3-state Potts model on the garnet lattice, with J₁, J₂ and J₃

The infinite garnet lattice has sites (0,2,−3), (−1,0,−2), (3,0,−2), (0,−2,−1), (2,−3,0), (−2,−1,0), (2,1,0), (−2,3,0), (0,2,1), (−3,0,2), (1,0,2), (0,−2,3), repeated with periods (4,4,4), (4,−4,4) and (−4,4,4), with metric R² = x² + y² + z². Each site has one of 3 colours s, and H = Σ J δ(sᵢ, sⱼ), counting each pair once, with couplings labelled by symmetry class.

class | R² | example | pairs per site
1 | 6 | (2,1,0) to (0,2,1) | 2
2 | 14 | (−2,−1,0) to (0,2,1) | 4
3 | 16 | (2,−3,0) to (2,1,0) | 1

Bound the ground-state energy per site, E₀, for (J₁, J₂, J₃) = (8, −1, −3) and (4, 2, 3).

With spatial averages P = ⟨δ(sᵢ, sⱼ)⟩, the energy per site is E = 2J₁P₁ + 4J₂P₂ + J₃P₃. An inequality that holds in every state of a small cluster can be averaged over all the cluster's symmetry images. That makes it a linear constraint on these moments in any configuration, periodic or not. Below, a, b, c, … are the values on a cluster's sites, in order, and brackets give the classes of their pairs. Each step adds a constraint that the last optimum violates, and minimizes E again. The steps were picked from a wider search, with the final certificate known.

For (8, −1, −3), E = 16P₁ − 4P₂ − 3P₃. Term by term, E ≥ −7 at the moments (P₁, P₂, P₃) = (0, 1, 1).
On the triangle a (2,−3,0), b (2,1,0), c (1,0,2) [bc in class 1; ac in 2; ab in 3], weights −1, 1, 1 give ⟨Σ N²⟩ = 3 + 2P₁ − 2P₂ − 2P₃ ≥ 1, or L₁ = 1 + P₁ − P₂ − P₃ ≥ 0. Here N is the total weight of the sites of one colour, and 3 integers with a given sum have the least Σ N² when as equal as possible. It was −1 at the last optimum; now linear programming gives E ≥ −4 at (0, 1, 0).
On the triangle a (−2,−1,0), b (0,2,1), c (1,0,2) [bc in 1; ab, ac in 2], weights −1, 1, 1 give ⟨Σ N²⟩ = 3 + 2P₁ − 4P₂ ≥ 1, or L₂ = 1 + P₁ − 2P₂ ≥ 0. It was −1; now E ≥ −7/2 at (0, 1/2, 1/2).
On a (3,0,−2), b (0,−2,−1), c (2,−3,0), d (2,1,0), e (1,0,2) [ad, bc, de in 1; ab, ac, bd, be, ce in 2; cd in 3; ae in a further class 4′, with R² = 20], weights 1, −1, −1, 1, 1 give ⟨Σ N²⟩ = 5 + 6P₁ − 10P₂ − 2P₃ + 2P₄′ ≥ 1, or 2 + 3P₁ − 5P₂ − P₃ + P₄′ ≥ 0. On a (−2,−1,0), b (−2,3,0), c (0,2,1), d (−3,0,2), e (1,0,2) [ad, bc, ce in 1; ac, ae, bd, cd in 2; ab, de in 3; be in a further class 5, with R² = 22], weights −1, 1, 1, −1, 1 give ⟨Σ N²⟩ = 5 + 6P₁ − 8P₂ − 4P₃ + 2P₅ ≥ 1, or 2 + 3P₁ − 4P₂ − 2P₃ + P₅ ≥ 0. On a (−2,−1,0), b (2,1,0), c (0,2,1), d (−3,0,2), e (1,0,2), f (−1,4,2) [ad, bc, be, ce, cf in 1; ac, ae, cd in 2; de in 3; ab, df in a further class 4, with R² = 20; ef in 4′; bf in 5; af, bd in a further class 6, with R² = 30], weights −1, 1, 1, −1, 2, −1 give ⟨Σ N²⟩ = 9 + 10P₁ − 8P₂ − 4P₃ − 4P₄′ − 2P₅ ≥ 1, or 4 + 5P₁ − 4P₂ − 2P₃ − 2P₄′ − P₅ ≥ 0. Adding these three with weights 2, 1 and 1 cancels P₄′ and P₅ and leaves 10 + 14P₁ − 18P₂ − 6P₃ ≥ 0, or L₃ = 5 + 7P₁ − 9P₂ − 3P₃ ≥ 0. It was −1; now E ≥ −10/3 at (0, 1/3, 2/3).
The certificate is E + 10/3 = (5/2)L₁ + (1/6)L₃ + (37/3)P₁, in which no term is negative. From above, a search of periodic cells suggests colour 1 where z ≡ 0 mod 3; colour 2 for 1; otherwise colour 3 (36-site cell). Per cell 0 of 72, 48 of 144 and 24 of 36 pairs are alike, which matches the optimum, so E₀ = −10/3.
Relative to the ordering energy (a uniformly random configuration’s energy minus this one’s), 3 + 10/3 = 19/3, the gap went 58%, 11%, 2.6%, 0, and dropping one constraint reopens it to 8.8% (L₁) or 2.6% (L₃). The simpler choice of colour 1 where x ≡ 1, 3 mod 4; colour 2 for 0; otherwise colour 3 (12-site cell) has moments (0, 0, 1), so the certificate's nonzero term is L₃ = 2, and it lies (1/6)·2 = 1/3 above the lower bound.

For (4, 2, 3), E = 8P₁ + 8P₂ + 3P₃. With L₁ to L₃, E ≥ 0 at (0, 0, 0).
On the tetrahedron a (0,−2,−1), b (2,−3,0), c (2,1,0), d (1,0,2) [ab, cd in 1; ac, ad, bd in 2; bc in 3], unit weights give ⟨Σ N²⟩ = 4 + 4P₁ + 6P₂ + 2P₃ ≥ 4+1+1, or L₄ = −1 + 2P₁ + 3P₂ + P₃ ≥ 0. It was −1; now E ≥ 8/3 at (0, 1/3, 0).
On a (−2,−1,0), b (−2,3,0), c (0,2,1), d (−3,0,2), e (1,0,2) [ad, bc, ce in 1; ac, ae, bd, cd in 2; ab, de in 3; be in 5], unit weights give ⟨Σ N²⟩ = 5 + 6P₁ + 8P₂ + 4P₃ + 2P₅ ≥ 4+4+1, or −2 + 3P₁ + 4P₂ + 2P₃ + P₅ ≥ 0. On a (−2,−1,0), b (2,1,0), c (0,2,1), d (−3,0,2), e (1,0,2), f (−1,4,2) [ad, bc, be, ce, cf in 1; ac, ae, cd in 2; de in 3; ab, df in 4; ef in 4′; bf in 5; af, bd in 6], weights 1, 1, 1, 1, 2, −1 give ⟨Σ N²⟩ = 9 + 10P₁ + 8P₂ + 4P₃ − 4P₄′ − 2P₅ ≥ 4+4+1, or 5P₁ + 4P₂ + 2P₃ − 2P₄′ − P₅ ≥ 0. On a (3,0,−2), b (0,−2,−1), c (2,−3,0), d (2,1,0), e (4,−2,1), f (1,0,2) [ad, bc, ce, df in 1; ab, ac, ae, bd, bf, cf, de, ef in 2; cd in 3; af, be in 4′], weights 1, 1, 2, 2, 1, 1 give ⟨Σ N²⟩ = 12 + 16P₁ + 24P₂ + 8P₃ + 4P₄′ ≥ 9+9+4, or −5 + 8P₁ + 12P₂ + 4P₃ + 2P₄′ ≥ 0. Adding these three cancels P₄′ and P₅ and leaves L₅ = −7 + 16P₁ + 20P₂ + 8P₃ ≥ 0. It was −1/3; now E ≥ 11/4 at (0, 1/4, 1/4).
The certificate is E − 11/4 = L₄ + (1/4)L₅ + 2P₁. Take colour 1 where x ≡ 1, 3 mod 4; colour 2 for 0; otherwise colour 3 (12-site cell). Per cell 0 of 24, 0 of 48 and 12 of 12 pairs are alike, and the moments are (0, 0, 1), so 11/4 ≤ E₀ ≤ 3. The gap, (1/4)·1 = 1/4, comes from L₅ = 1. The search did not close it.
Relative to the ordering energy, 19/3 − 3 = 10/3, the gap went 90%, 10%, 7.5%, and dropping one constraint widens it to 11% (L₄) or 10% (L₅).

The searches whose results were kept took 0.6 s.